A lower bound worked in full for HSiNH⁺, (4e, 4o)

The model geometry is linear, with these bond lengths in Å: Si–N 1.51; N–H1 1.01; Si–H2 1.47. H is the Coulomb Hamiltonian of 4 electrons in the 4 natural orbitals of a ¹A₁ CASSCF/cc-pVDZ solution, with 9 inner orbitals (7 a₁, 1 b₁, 1 b₂) kept full.

Orbitals (C2v labels; main atomic weights):
1 (b₁), 2 (b₂): π(Si–N); N 2p 70%, Si 3p 29%
3 (b₁), 4 (b₂): π*(Si–N); Si 3p 63%, N 2p 29%

With E_pq = Σ_σ a†_pσ a_qσ, and leaving out the constant energy of the nuclei and inner orbitals, H = Σ h_pq E_pq + ½ Σ (pq|rs)(E_pq E_rs − δ_qr E_ps). The integrals below, rounded to whole millihartrees (mEh), define this finite model, whose lower bounds say nothing about the continuum. Those not related to them by permutation symmetry are zero.
h₁₁ = −2084, h₂₂ = −2084, h₃₃ = −1596, h₄₄ = −1596, h₁₃ = −353, h₂₄ = 353
(11|11) = 509, (22|22) = 509, (33|33) = 461, (44|44) = 461, (11|22) = 464, (11|33) = 464, (11|44) = 429, (22|33) = 429, (22|44) = 464, (33|44) = 421
(12|12) = 22, (13|13) = 141, (14|14) = 14, (23|23) = 14, (24|24) = 141, (34|34) = 20
(11|13) = 127, (11|24) = −113, (12|14) = −7, (12|23) = 7, (12|34) = −18, (13|22) = 113, (13|24) = −114, (13|33) = 92, (13|44) = 85, (14|23) = −14, (14|34) = 4, (22|24) = −127, (23|34) = −4, (24|33) = −85, (24|44) = −92

Enclose its lowest singlet energy E by a trial state and a certificate short enough to check.

Energy bounds are rounded outwards (lower ones down, upper ones up), and floors on eigenvalues and the certificate's constant are rounded down. Gaps come from the printed energies.

The determinant Φ with occupations |2200⟩ has E₀ = 2h₁₁ + 2h₂₂ + (11|11) + (22|22) + 4(11|22) − 2(12|12) = −5506. These orthogonal functions have its spin:
E₃₁E₄₂Φ, with squared norm 4 and coupling to Φ 4(13|24) − 2(14|23) = −428
E₃₁²Φ/2, with coupling to Φ (13|13) = 141, lies −2h₁₁ + 2h₃₃ − (11|11) + (33|33) − 4(11|22) + 4(22|33) + 2(12|12) − 2(23|23) = 804 above it
E₄₂²Φ/2, with coupling to Φ (24|24) = 141
E₃₁²E₄₂²Φ/4, with coupling to Φ 0
On Φ and these, H − E₀ has the lower triangle [0; −428, 4256; 141, −420, 804; 141, −420, 0, 804; 0, −428, 141, 141, 1688]. The coefficients 1, 0.07, −0.13, −0.13, 0.04 give E ≤ −5506 − 72.5512/1.055 ≤ −5574.76. Full CI, which is numerically exact, gives E ≤ −5577.289, so the correlation energy E₀ − E is 71.289 mEh.

On 4 electrons, H is a sum over pairs of K = (h + h′)/3 + v, where h and h′ act on the pair's two electrons and v is their repulsion. A singlet has on average 3 singlet and 3 triplet pairs. Each costs at least K's lowest eigenvalue for its spin (the D condition). The normalized pair 11 has 2×(−2084)/3 + 509 = −880.3, and 12 has (−2084 − 2084)/3 + 464 ± 22. Here are K's blocks, as rounded lower triangles, each with a floor on its eigenvalues that was proved by exact elimination.
Singlet 11, 13, 22, 24, 33, 44: [−880.3; 13.2, −621.7; 22.0, 9.9, −880.3; −9.9, −32.0, −13.2, −621.7; 141.0, −36.3, 14.0, −5.7, −603.0; 14.0, 5.7, 141.0, 36.3, 20.0, −603.0] ≥ −952.6
Singlet 12, 14, 23, 34: [−903.3; −2.3, −783.7; 2.3, −132.0, −783.7; −128.0, −28.7, 28.7, −623.0] ≥ −954.1
Triplet 12, 14, 23, 34: [−947.3; 11.7, −811.7; 11.7, 96.0, −811.7; −100.0, −36.7, −36.7, −663.0] ≥ −979.0
Triplet 13, 24: [−903.7; −4.0, −903.7] ≥ −907.7
So E ≥ −3×954.1 − 3×979.0 = −5799.3, a gap of 311% of the correlation energy.

Holes give the Q condition. The full shell has the Fock elements F₁₁ = −2084 + 509 + 2×464 − 22 + 2×464 − 141 + 2×429 − 14 = 962, F₂₂ = −2084 + 509 + 2×464 − 22 + 2×429 − 14 + 2×464 − 141 = 962, F₃₃ = −1596 + 461 + 2×464 − 141 + 2×429 − 14 + 2×421 − 20 = 1318, F₄₄ = −1596 + 461 + 2×429 − 14 + 2×464 − 141 + 2×421 − 20 = 1318, F₁₃ = 251 and F₂₄ = −251, and the energy tr(h + F) = −2800. Its 4 holes have −F for h and the same repulsion, and form 3 singlet and 3 triplet pairs.
Singlet 11, 13, 22, 24, 33, 44: [−132.3; 61.3, −155.0; 22.0, 9.9, −132.3; −9.9, −32.0, −61.3, −155.0; 141.0, 11.8, 14.0, −5.7, −417.7; 14.0, 5.7, 141.0, −11.8, 20.0, −417.7] ≥ −486.9
Singlet 12, 14, 23, 34: [−155.3; −36.3, −317.0; 36.3, −132.0, −317.0; −128.0, 5.3, −5.3, −437.7] ≥ −487.6
Triplet 12, 14, 23, 34: [−199.3; −22.3, −345.0; −22.3, 96.0, −345.0; −100.0, −2.7, −2.7, −477.7] ≥ −510.6
Triplet 13, 24: [−437.0; −4.0, −437.0] ≥ −441.0
So E ≥ −2800 − 3×487.6 − 3×510.6 = −5794.6, a gap of 305%.

Subtracting squares first does better. Let γ_pq = ⟨E_pq⟩ and Γ_pq,rs = Σ_στ ⟨a†_pσ a†_qτ a_sτ a_rσ⟩ = Γ_qp,sr = Γ_rs,pq in a real state, so that ⟨H⟩ = Σ h_pq γ_pq + ½ Σ (pr|qs) Γ_pq,rs. ‖B‖² is ⟨B†B⟩ summed over any spin components, P†_pq = a†_p↑a†_q↓ + a†_q↑a†_p↓ (one term if p = q), and σ_pq = a†_p σ a_q with Pauli's matrices.
s₁ = ‖E₁₃ − 0.54E₂₄ − 0.24E₄₂ + 0.23E₃₁‖² = 0.0529γ₁₁ + 0.0576γ₂₂ + γ₃₃ + 0.2916γ₄₄ + 1.0529Γ₁₃,₃₁ + 0.3492Γ₂₄,₄₂ + 0.46Γ₁₁,₃₃ − 0.7284Γ₁₂,₃₄ − 1.1904Γ₁₄,₃₂ + 0.2592Γ₂₂,₄₄
s₂ = ‖P†₁₁ + 0.32P†₂₂ + 0.17P†₃₃ + 0.1P†₄₄‖² = 1.1413 − γ₁₁ − 0.1024γ₂₂ − 0.0289γ₃₃ − 0.01γ₄₄ + 0.5Γ₁₁,₁₁ + 0.0512Γ₂₂,₂₂ + 0.01445Γ₃₃,₃₃ + 0.005Γ₄₄,₄₄ + 0.32Γ₁₁,₂₂ + 0.17Γ₁₁,₃₃ + 0.1Γ₁₁,₄₄ + 0.0544Γ₂₂,₃₃ + 0.032Γ₂₂,₄₄ + 0.017Γ₃₃,₄₄
s₃ = ‖σ₂₄ − 0.97σ₁₃ − 0.2σ₄₂ + 0.19σ₃₁‖² = 0.1083γ₁₁ + 0.12γ₂₂ + 2.8227γ₃₃ + 3γ₄₄ − 1.954Γ₁₃,₁₃ − 0.977Γ₁₃,₃₁ − 2.08Γ₂₄,₂₄ − 1.04Γ₂₄,₄₂ + 1.1058Γ₁₁,₃₃ − 0.768Γ₁₂,₃₄ − 1.536Γ₁₂,₄₃ + 4.032Γ₁₄,₂₃ + 2.016Γ₁₄,₃₂ + 1.2Γ₂₂,₄₄
s₄ = ‖E₁₂ − 0.88E₃₄ − 0.53E₁₄ + 0.31E₂₃‖² = γ₂₂ + 0.0961γ₃₃ + 1.0553γ₄₄ − 1.06γ₂₄ + Γ₁₂,₂₁ + 0.2809Γ₁₄,₄₁ + 0.0961Γ₂₃,₃₂ + 0.7744Γ₃₄,₄₃ − 1.06Γ₁₂,₄₁ + 0.62Γ₁₃,₂₂ − 0.3286Γ₁₃,₄₂ − 1.76Γ₁₄,₂₃ + 0.9328Γ₁₄,₄₃ − 0.5456Γ₂₄,₃₃
s₅ = ‖E₂₃ − 0.69E₁₄ − 0.55E₄₃ + 0.52E₂₁‖² = 0.2704γ₁₁ + 1.3025γ₃₃ + 0.4761γ₄₄ + 1.04γ₁₃ + 0.2704Γ₁₂,₂₁ + 0.4761Γ₁₄,₄₁ + Γ₂₃,₃₂ + 0.3025Γ₃₄,₄₃ − 0.7176Γ₁₁,₂₄ + 1.04Γ₁₂,₂₃ − 1.38Γ₁₃,₄₂ + 0.759Γ₁₃,₄₄ − 0.572Γ₁₄,₂₃ − 1.1Γ₂₃,₃₄
s₆ = ‖E₂₄ + 0.21E₃₃ − 0.16E₃₁ + 0.15E₄₂‖² = 0.0256γ₁₁ + 0.0225γ₂₂ + 0.0441γ₃₃ + γ₄₄ − 0.0672γ₁₃ + 0.0256Γ₁₃,₃₁ + 1.0225Γ₂₄,₄₂ + 0.0441Γ₃₃,₃₃ − 0.32Γ₁₂,₃₄ − 0.0672Γ₁₃,₃₃ − 0.048Γ₁₄,₃₂ + 0.3Γ₂₂,₄₄ + 0.483Γ₂₃,₄₃
s₇ = ‖P†₁₁ + 0.74P†₁₃‖² = 2.0952 − 1.5476γ₁₁ − 0.5476γ₃₃ − 1.48γ₁₃ + 0.5Γ₁₁,₁₁ + 0.5476Γ₁₃,₁₃ + 0.5476Γ₁₃,₃₁ + 1.48Γ₁₁,₁₃
s₈ = ‖E₂₁ − 0.81E₄₃ − 0.78E₂₃ + 0.26E₁₄‖² = γ₁₁ + 1.2645γ₃₃ + 0.0676γ₄₄ − 1.56γ₁₃ + Γ₁₂,₂₁ + 0.0676Γ₁₄,₄₁ + 0.6084Γ₂₃,₃₂ + 0.6561Γ₃₄,₄₃ + 0.52Γ₁₁,₂₄ − 1.56Γ₁₂,₂₃ − 0.4056Γ₁₃,₄₂ − 0.4212Γ₁₃,₄₄ − 1.62Γ₁₄,₂₃ + 1.2636Γ₂₃,₃₄
s₉ = ‖P†₂₂ − 0.29P†₂₄ + 0.1P†₄₄ + 0.06P†₃₃‖² = 1.1818 − 1.0841γ₂₂ − 0.0036γ₃₃ − 0.0941γ₄₄ + 0.638γ₂₄ + 0.5Γ₂₂,₂₂ + 0.0841Γ₂₄,₂₄ + 0.0841Γ₂₄,₄₂ + 0.0018Γ₃₃,₃₃ + 0.005Γ₄₄,₄₄ − 0.58Γ₂₂,₂₄ + 0.06Γ₂₂,₃₃ + 0.1Γ₂₂,₄₄ − 0.0348Γ₂₄,₃₃ − 0.058Γ₂₄,₄₄ + 0.006Γ₃₃,₄₄
s₁₀ = ‖E₁₄ + 0.35E₁₂ − 0.16E₃₄ + 0.1E₂₃‖² = 0.1225γ₂₂ + 0.01γ₃₃ + 1.0256γ₄₄ + 0.7γ₂₄ + 0.1225Γ₁₂,₂₁ + Γ₁₄,₄₁ + 0.01Γ₂₃,₃₂ + 0.0256Γ₃₄,₄₃ + 0.7Γ₁₂,₄₁ + 0.07Γ₁₃,₂₂ + 0.2Γ₁₃,₄₂ − 0.112Γ₁₄,₂₃ − 0.32Γ₁₄,₄₃ − 0.032Γ₂₄,₃₃

In ⟨H⟩ − 218.7s₁ − 64s₂ − 14.5s₃ − 26s₄ − 33s₅ − 151.4s₆ − 22.2s₇ − 13s₈ − 50s₉ − 14s₁₀, these coefficients change:
constant: −1.1413×64 − 2.0952×22.2 − 1.1818×50 ≥ −178.65
γ₁₁: −2084 − 0.0529×218.7 + 64 − 0.1083×14.5 − 0.2704×33 − 0.0256×151.4 + 1.5476×22.2 − 13 ≈ −2024.58
γ₂₂: −2084 − 0.0576×218.7 + 0.1024×64 − 0.12×14.5 − 26 − 0.0225×151.4 + 1.0841×50 − 0.1225×14 ≈ −2068.7
γ₃₃: −1596 − 218.7 + 0.0289×64 − 2.8227×14.5 − 0.0961×26 − 1.3025×33 − 0.0441×151.4 + 0.5476×22.2 − 1.2645×13 + 0.0036×50 − 0.01×14 ≈ −1910.18
γ₄₄: −1596 − 0.2916×218.7 + 0.01×64 − 3×14.5 − 1.0553×26 − 0.4761×33 − 151.4 − 0.0676×13 + 0.0941×50 − 1.0256×14 ≈ −1907.71
γ₁₃: −706 − 1.04×33 + 0.0672×151.4 + 1.48×22.2 + 1.56×13 ≈ −677.01
γ₂₄: 706 + 1.06×26 − 0.638×50 − 0.7×14 = 691.86
Γ₁₁,₁₁: 254.5 − 0.5×64 − 0.5×22.2 = 211.4
Γ₁₂,₂₁: 22 − 26 − 0.2704×33 − 13 − 0.1225×14 ≈ −27.64
Γ₁₃,₁₃: 464 + 1.954×14.5 − 0.5476×22.2 ≈ 480.18
Γ₁₃,₃₁: 141 − 1.0529×218.7 + 0.977×14.5 − 0.0256×151.4 − 0.5476×22.2 ≈ −91.14
Γ₁₄,₄₁: 14 − 0.2809×26 − 0.4761×33 − 0.0676×13 − 14 ≈ −23.89
Γ₂₂,₂₂: 254.5 − 0.0512×64 − 0.5×50 ≈ 226.22
Γ₂₃,₃₂: 14 − 0.0961×26 − 33 − 0.6084×13 − 0.01×14 ≈ −29.55
Γ₂₄,₂₄: 464 + 2.08×14.5 − 0.0841×50 ≈ 489.96
Γ₂₄,₄₂: 141 − 0.3492×218.7 + 1.04×14.5 − 1.0225×151.4 − 0.0841×50 ≈ −79.3
Γ₃₃,₃₃: 230.5 − 0.01445×64 − 0.0441×151.4 − 0.0018×50 ≈ 222.81
Γ₃₄,₄₃: 20 − 0.7744×26 − 0.3025×33 − 0.6561×13 − 0.0256×14 ≈ −19
Γ₄₄,₄₄: 230.5 − 0.005×64 − 0.005×50 = 229.93
Γ₁₁,₁₃: 254 − 1.48×22.2 ≈ 221.14
Γ₁₁,₂₂: 22 − 0.32×64 = 1.52
Γ₁₁,₂₄: −14 + 0.7176×33 − 0.52×13 ≈ 2.92
Γ₁₁,₃₃: 141 − 0.46×218.7 − 0.17×64 − 1.1058×14.5 ≈ 13.48
Γ₁₁,₄₄: 14 − 0.1×64 = 7.6
Γ₁₂,₂₃: 14 − 1.04×33 + 1.56×13 = −0.04
Γ₁₂,₃₄: −228 + 0.7284×218.7 + 0.768×14.5 + 0.32×151.4 ≈ −9.11
Γ₁₂,₄₁: −14 + 1.06×26 − 0.7×14 = 3.76
Γ₁₂,₄₃: −28 + 1.536×14.5 ≈ −5.73
Γ₁₃,₂₂: 14 − 0.62×26 − 0.07×14 = −3.1
Γ₁₃,₃₃: 184 + 0.0672×151.4 ≈ 194.17
Γ₁₃,₄₂: −28 + 0.3286×26 + 1.38×33 + 0.4056×13 − 0.2×14 ≈ 28.56
Γ₁₃,₄₄: 8 − 0.759×33 + 0.4212×13 ≈ −11.57
Γ₁₄,₂₃: −36 − 4.032×14.5 + 1.76×26 + 0.572×33 + 1.62×13 + 0.112×14 = −7.2
Γ₁₄,₃₂: −228 + 1.1904×218.7 − 2.016×14.5 + 0.048×151.4 ≈ 10.38
Γ₁₄,₄₃: 8 − 0.9328×26 + 0.32×14 ≈ −11.77
Γ₂₂,₂₄: −254 + 0.58×50 = −225
Γ₂₂,₃₃: 14 − 0.0544×64 − 0.06×50 ≈ 7.52
Γ₂₂,₄₄: 141 − 0.2592×218.7 − 0.032×64 − 1.2×14.5 − 0.3×151.4 − 0.1×50 ≈ 14.44
Γ₂₃,₃₄: −8 + 1.1×33 − 1.2636×13 ≈ 11.87
Γ₂₃,₄₃: −170 − 0.483×151.4 ≈ −243.13
Γ₂₄,₃₃: −8 + 0.5456×26 + 0.0348×50 + 0.032×14 ≈ 8.37
Γ₂₄,₄₄: −184 + 0.058×50 = −181.1
Γ₃₃,₄₄: 20 − 0.017×64 − 0.006×50 ≈ 18.61
Sharing each, unrounded, among its equal moments gives new integrals, and a new K.
Singlet 11, 13, 22, 24, 33, 44: [−926.92; −3.20, −922.55; 1.52, −2.19, −926.69; 2.07, −3.72, 3.97, −914.82; 13.48, −22.27, 7.52, 5.92, −827.84; 7.60, −8.18, 14.44, 35.02, 18.61, −811.95] ≥ −929.05
Singlet 12, 14, 23, 34: [−928.07; 4.19, −905.66; 0.15, 1.59, −926.84; −7.42, −33.72, −0.32, −870.64] ≥ −929.03
Triplet 12, 14, 23, 34: [−872.79; 0.43, −857.87; −0.19, −8.79, −867.75; −1.69, −21.95, 12.19, −832.63] ≥ −872.95
Triplet 13, 24: [−740.28; −32.28, −756.21] ≥ −781.50
So E ≥ −178.65 − 3×929.05 − 3×872.95 = −5584.65, a gap of 10%, and with the short trial state −5584.65 ≤ E ≤ −5574.76.

What each square buys, with the weights optimized afresh each time:
square | E ≥ with those up to it | E ≥ with all but it
s₁ | −5668.8 | −5749.2
s₂ | −5653.0 | −5625.1
s₃ | −5639.3 | −5600.5
s₄ | −5631.8 | −5623.9
s₅ | −5617.3 | −5615.9
s₆ | −5613.2 | −5616.4
s₇ | −5597.5 | −5598.3
s₈ | −5595.3 | −5595.9
s₉ | −5588.0 | −5595.3
s₁₀ | −5584.2 | −5588.0

A semidefinite program over all squares of aa, a†a† and a†a (DQG) certifies −5579.63 (a gap of 3.3%, in 0.04 s). Adding T1 and T2′, the sums of two squares of cubic operators whose three-electron terms cancel, gives −5578.000 (a gap of 1.0%, in 0.1 s).